Testing the largest local energy for a well with exponential walls

(a) A particle on the line has H = −d²/dx² + V with V = 4e^(−2x) + 4e^(2x) (ħ²/2m = 1). E₀ is its lowest energy. Put y = e^(−x) > 0, so that y′ = −y and V = 4y² + 4/y². Let φ > 0 have −φ′/φ = W, where W = 3y + 1/2 − 2/y. Prove or refute the claim E₀ ≤ sup Hφ/φ.
(b) As in (a), with V = 4e^(−2x) + 9e^(2x) (which becomes 4y² + 9/y²) and W = 4y − 3/y.

Bounds are rounded outwards (lower ones down, upper ones up). Gaps and percentages come from the rounded numbers as printed.

(a) The local energy is U = Hφ/φ = V + W′ − W². Here
  W′ = −3y − 2/y and W² = 9y² + 3y − 47/4 − 2/y + 4/y²
  U = −5y² − 6y + 47/4
  47/4 − U = 5y² + 6y ≥ 0
so sup U ≤ 47/4 = 11.75. That would bound E₀ if φ were a trial state, but it is not normalizable.

The other half of Barta's inequality, E₀ ≥ inf U, holds for any other W too, and needs no decay. With W = by + a/y, U = (4 − b²)y² − by − 2ab + a/y + (4 − a²)/y², and inf U is largest near a = 2.00 and b = −2.00. For W = 2/y − 2y,
  W′ = 2y + 2/y and W² = 4y² − 8 + 4/y²
  U = 2y + 8 + 2/y
  y(U − 12) = 2y² − 4y + 2 = 2(y − 1)² ≥ 0
so E₀ ≥ 12. That exceeds 47/4, so the claim is false.

Upper bound. Take ψ = χ = y⁵ e^(−5y), so that ψ′/χ = 5y − 5. Averaging over the normalized χ², ⟨yⁿ⁺¹⟩/⟨yⁿ⟩ = (n + 10)/10, so ⟨1/y²⟩ = 25/18, ⟨y⟩ = 1 and ⟨y²⟩ = 11/10. Then
  kinetic = ⟨25y² − 50y + 25⟩ = 55/2 − 50 + 25 = 5/2
  potential = ⟨4y² + 4/y²⟩ = 22/5 + 50/9 = 448/45
and E₀ ≤ 5/2 + 448/45 = 1121/90 < 12.46.

So 12.00 ≤ E₀ ≤ 12.46, a gap of 11% of the zero-point energy (4.24). Numerically (uncertified) E₀ ≈ 12.237. On the same scale the lower bound misses it by 5.6%, and the upper by 5.3%.

(b) Here
  W′ = −4y − 3/y and W² = 16y² − 24 + 9/y²
  U = −12y² − 4y + 24 − 3/y
  y(105/8 − U) = 12y³ + 4y² − 87y/8 + 3 = (y − 9/20)²(12y + 74/5) + 3y/200 + 3/1000 ≥ 0
so sup U ≤ 105/8 < 13.13. That would bound E₀ if φ were a trial state, but it is not normalizable.

With W = by + a/y, U = (4 − b²)y² − by − 2ab + a/y + (9 − a²)/y², and inf U is largest near a = 3.00 and b = −2.00. For W = 3/y − 2y,
  W′ = 2y + 3/y and W² = 4y² − 12 + 9/y²
  U = 2y + 12 + 3/y
  y(U − 135/8) = 2y² − 39y/8 + 3 = 2(y − 39/32)² + 15/512 ≥ 0
so E₀ ≥ 135/8 > 16.87. That exceeds 105/8, so the claim is false.

Upper bound. Take ψ = χ = y^(13/2) e^(−5y), so that ψ′/χ = 5y − 13/2. Averaging over the normalized χ², ⟨yⁿ⁺¹⟩/⟨yⁿ⟩ = (n + 13)/10, so ⟨1/y²⟩ = 25/33, ⟨y⟩ = 13/10 and ⟨y²⟩ = 91/50. Then
  kinetic = ⟨25y² − 65y + 169/4⟩ = 91/2 − 169/2 + 169/4 = 13/4
  potential = ⟨4y² + 9/y²⟩ = 182/25 + 75/11 = 3877/275
and E₀ ≤ 13/4 + 3877/275 = 19083/1100 < 17.35.

So 16.87 ≤ E₀ ≤ 17.35, a gap of 9.3% of the zero-point energy (5.14). Numerically (uncertified) E₀ ≈ 17.138. On the same scale the lower bound misses it by 5.2%, and the upper by 4.1%.